Nine particles with an exponential well: the lowest level of each permutation symmetry

Nine particles of equal mass move in the three-dimensional continuum at zero total momentum, with H = Σpᵢ²/2m + Σv(rᵢⱼ) over 36 pairs and v(r) = −12 exp(−r). Units are ħ = m = 1. Functions of their positions are sorted by Young diagrams, from the symmetric [9] to the antisymmetric [1,1,1,1,1,1,1,1,1]. Bound the bottom E of the spectrum for each diagram with at most four rows. Which orderings follow?

Bounds and ranges are rounded outwards (lower ends down, upper ends up). Gaps come from the printed numbers.

Pairs. At zero total momentum H is the sum over pairs of ap² + v with a = 2/9 (Hall–Post), so an even pair is above that operator's lowest even level, and an odd pair above its lowest odd one (0 if there is none). These are at least −5.779 and −3.653. On average, even pairs outnumber odd ones by the diagram's content, Σ(column − row).
Stars. H is also half the sum, over each choice of a central particle, of the others moving independently around it in ap² + v with a = 1/8 (Lévy-Leblond). They must fill its levels as if each column of the diagram were one kind of fermion. Let Fₙ be the sum of the lowest n states; labels such as 1p count the levels within a partial wave. A column of length n then contributes [(9 − n)Fₙ + nFₙ₋₁]/2. The lowest states are at or above −6.694 (1s) and −4.778 (1p ×3).
diagram | content | even, odd pairs | pairs: E ≥
[9] | 36 | 36, 0 | −208.1
[8,1] | 27 | 31.5, 4.5 | −198.5
[7,2] | 20 | 28, 8 | −191.1
[7,1,1] | 18 | 27, 9 | −189.0
[6,3] | 15 | 25.5, 10.5 | −185.8
[6,2,1] | 12 | 24, 12 | −182.6
[6,1,1,1] | 9 | 22.5, 13.5 | −179.4
[5,4] | 12 | 24, 12 | −182.6
[5,3,1] | 8 | 22, 14 | −178.3
[5,2,2] | 6 | 21, 15 | −176.2
[5,2,1,1] | 4 | 20, 16 | −174.1
[4,4,1] | 6 | 21, 15 | −176.2
[4,3,2] | 3 | 19.5, 16.5 | −173.0
[4,3,1,1] | 1 | 18.5, 17.5 | −170.9
[4,2,2,1] | −1 | 17.5, 18.5 | −168.8
[3,3,3] | 0 | 18, 18 | −169.8
[3,3,2,1] | −3 | 16.5, 19.5 | −166.6
[3,2,2,2] | −6 | 15, 21 | −163.4
Stars beat pairs for none of these; for [3,2,2,2] they give 5 F₄ + 4 F₃ + 4 F₁ ≥ −197.0.

Upper bounds come from one determinant for each column, a product that has exactly that symmetry because the columns fill nested sets of oscillator orbitals, the lowest being exp(−r²/2s), filled in the order x, y, z, xx, xy, xz, yy, …. With Q quanta, their internal kinetic energy is (Q + 12)/2s, and their potential energy is a sum of Talmi integrals Iₖ, the means of v in the densities r²ᵏ exp(−r²/2s). As v is concave in r², any tangent α + λr² lies above it, and that solvable problem bounds E from the same side (envelope theory). The gap to the best lower bound is relative to the size of the lower bound.
diagram | Q | ⟨V⟩ | s | E ≤ | envelope: E ≤ | gap
[9] | 0 | 36I₀ | 0.098 | −206.6 | −190.2 | 0.72%
[8,1] | 1 | (63/2)I₀ + (9/2)I₁ | 0.103 | −196.4 | −179.4 | 1.1%
[7,2] | 2 | (111/4)I₀ + (15/2)I₁ + (3/4)I₂ | 0.108 | −186.8 | −169.0 | 2.3%
[7,1,1] | 2 | 27I₀ + 9I₁ | 0.108 | −186.5 | −169.0 | 1.3%
[6,3] | 3 | (99/4)I₀ + 9I₁ + (9/4)I₂ | 0.113 | −177.6 | −159.2 | 4.4%
[6,2,1] | 3 | (47/2)I₀ + (23/2)I₁ + I₂ | 0.113 | −177.1 | −159.2 | 3.0%
[6,1,1,1] | 3 | (45/2)I₀ + (27/2)I₁ | 0.113 | −176.7 | −159.2 | 1.5%
[5,4] | 4 | (45/2)I₀ + 9I₁ + (9/2)I₂ | 0.119 | −168.8 | −149.8 | 7.6%
[5,3,1] | 4 | (83/4)I₀ + (25/2)I₁ + (11/4)I₂ | 0.118 | −168.2 | −149.8 | 5.7%
[5,2,2] | 4 | 20I₀ + 14I₁ + 2I₂ | 0.118 | −167.9 | −149.8 | 4.7%
[5,2,1,1] | 4 | (77/4)I₀ + (31/2)I₁ + (5/4)I₂ | 0.118 | −167.6 | −149.8 | 3.7%
[4,4,1] | 5 | (75/4)I₀ + 12I₁ + (21/4)I₂ | 0.123 | −159.6 | −140.8 | 9.4%
[4,3,2] | 5 | (35/2)I₀ + (29/2)I₁ + 4I₂ | 0.123 | −159.2 | −140.8 | 8.0%
[4,3,1,1] | 5 | (67/4)I₀ + 16I₁ + (13/4)I₂ | 0.123 | −158.9 | −140.8 | 7.0%
[4,2,2,1] | 5 | 16I₀ + (35/2)I₁ + (5/2)I₂ | 0.123 | −158.6 | −140.8 | 6.0%
[3,3,3] | 6 | 15I₀ + 15I₁ + 6I₂ | 0.128 | −150.6 | −132.1 | 11%
[3,3,2,1] | 6 | (55/4)I₀ + (35/2)I₁ + (19/4)I₂ | 0.128 | −150.1 | −132.1 | 9.9%
[3,2,2,2] | 6 | (51/4)I₀ + (39/2)I₁ + (15/4)I₂ | 0.128 | −149.7 | −132.1 | 8.4%

What follows. The bounds order 96 of the 153 pairs of diagrams, through chains of these steps: [9] is below [8,1]; [8,1] is below [7,2] and [7,1,1]; [7,2] and [7,1,1] are below [6,3], [6,2,1], [6,1,1,1], [5,4] and [5,3,1]; [6,3], [6,2,1] and [6,1,1,1] are below [5,2,2], [5,2,1,1], [4,4,1], [4,3,2], [4,3,1,1], [4,2,2,1] and [3,3,3]; [5,4], [5,3,1], [5,2,2] and [5,2,1,1] are below [3,3,2,1] and [3,2,2,2]. Among them are [7,1,1] < [6,3], [7,1,1] < [5,4] and [6,1,1,1] < [5,2,2], where neither diagram comes from the other by moving boxes downwards. The step from [9] to [8,1] costs between 8.1 and 11.7.